Casimir bounds for spins 3/2 and 5/2 on a 10-site fragment of the simple cubic lattice

Sites 1…8, 10 have spin s = 3/2; site 9 has spin s = 5/2. H = Σ J Sᵢ·Sⱼ over 14 bonds:
J = 1 on 1–3, 1–6, 2–3, 2–8, 3–4, 3–9, 4–10, 5–6, 5–8, 6–7, 6–9, 7–10, 8–9, 9–10
Bound E₀, the lowest of its 1,572,864 energies, by splitting H into solvable pieces.

Bounds, including those in the coupled state's steps, are rounded outwards (lower ones down, upper ones up). Gaps, the slack and its shares come from the printed numbers.

If H is a sum of pieces, E₀ is at least the sum of their lowest eigenvalues. S(A) sums the spins on the sites A, so S(A)² = Σ s(s+1) + 2Σ Sᵢ·Sⱼ. Two such spins of sizes a and b, coupled to c (written a ⊗ b → c), have S(A)·S(B) = [c(c+1) − a(a+1) − b(b+1)]/2. Images are under the 4 symmetries generated by (2 4)(5 7)(8 10) and (2 5)(3 6)(4 7).

Minimizing each bond, E₀ ≥ −10×(3/2)×(3/2 + 1) − 4×(3/2)×(5/2 + 1) = −58.5. That would need S₃·S(1,2,4,9) = −3×3.75 − 5.25 = −16.5, below its minimum −12.

A star is a site with some of its neighbours. A linear program shares the couplings among stars:
  S₃·S(1,2,4,9) ≥ −(3/2)×(7 + 1) = −12; likewise S₆·S(1,5,7,9)
  S₈·S(2,5,9) ≥ −(3/2)×(11/2 + 1) = −9.75; likewise S₁₀·S(4,7,9)
So E₀ ≥ −2×12 − 2×9.75 = −43.5. Bicliques such as S(1,9)·S(3,6) gain nothing.

Any state's mean energy bounds E₀ from above. A collinear state with 3, 6, 8, 10 down satisfies every bond and gives −4×3.75 − 10×2.25 = −37.5. In a coupled state Sᵢ acts as gᵢS(A) (projection theorem), with g = 1 at first. Joining A to B adds the energy K times the product S(A)·S(B), where K = Σ J gᵢgⱼ over the bonds between them:
  Align S(1,7) to 3: g = 1/2.
  Align S(2,5,9) to 11/2: g = 3/11 for s = 3/2 and 5/11 for s = 5/2.
  Align S(3,10) to 3: g = 1/2.
  S(2,5,9) with S₈, 11/2 ⊗ 3/2 → 4: product (20 − 35.75 − 3.75)/2 = −9.75, K = 2×1×(3/11) + 1×(5/11) = 1, energy −9.75; g scales by (35.75 − 9.75)/20 = 13/10 and −3/10.
  S(1,7) with S(2,5,8,9), 3 ⊗ 4 → 7: product (56 − 12 − 20)/2 = 12, K = 0, energy 0; g scales by (12 + 12)/56 = 3/7 and 4/7.
  S(1,2,5,7,8,9) with S₆, 7 ⊗ 3/2 → 11/2: product (35.75 − 56 − 3.75)/2 = −12, K = 2×1×(3/14) + 1×(78/385) + 1×(26/77) = 373/385, energy −4476/385; g scales by (56 − 12)/35.75 = 16/13 and −3/13.
  S(1,2,5…9) with S₄, 11/2 ⊗ 3/2 → 7: product (56 − 35.75 − 3.75)/2 = 8.25, K = 0, energy 0; g scales by (35.75 + 8.25)/56 = 11/14 and 3/14.
  S(1,2,4…9) with S(3,10), 7 ⊗ 3 → 4: product (20 − 56 − 12)/2 = −24, K = 2×1×(132/637)×(1/2) + 1×(48/245)×(1/2) + 2×1×(3/14)×(1/2) + 2×1×(16/49)×(1/2) = 5389/6370, energy < −20.3039.
So E₀ ≤ −9.75 − 4476/385 − 20.3039 < −41.679, with S = 4.

method | certified E₀ | relative gap to −42.726
14 bonds | ≥ −58.500 | 37%
+ 46 stars | ≥ −43.500 | 1.8%
+ 5 bicliques | ≥ −43.500 | 1.8%
+ mixtures of S(A)², S(B)², S(A)·S(B) (0.3 s) | ≥ −43.500 | 1.8%
SDP, ⟨O†O⟩ ≥ 0 for O linear in the spins (17 moments, <0.1 s) | ≥ −60.413 | 41%
SDP, O quadratic (316 moments, 0.2 s) | ≥ −42.786 | 0.14%
collinear | ≤ −37.500 | 12%
coupled | ≤ −41.679 | 2.5%
matrix-product state (80 multiplets kept, S = 4, 1 s) | ≤ −42.726 | 0

Uncertified ⟨Sᵢ·Sⱼ⟩, averaged over images, in the matrix-product state (coupled state in brackets): −2.57 (−2.53) on 1–3, −2.56 (−2.48) on 2–3, −2.68 (−2.59) on 2–8, −4.11 (−3.99) on 3–9, −4.19 (−4.18) on 8–9. The last split's slack, −42.726 + 43.5 = 0.774, divides among its pieces by how far their means in that state (from unrounded correlations) exceed their minima:
piece | mean | minimum | share with images
S₈·S(2,5,9) | −9.556 | −9.75 | 50%
S₃·S(1,2,4,9) | −11.807 | −12 | 50%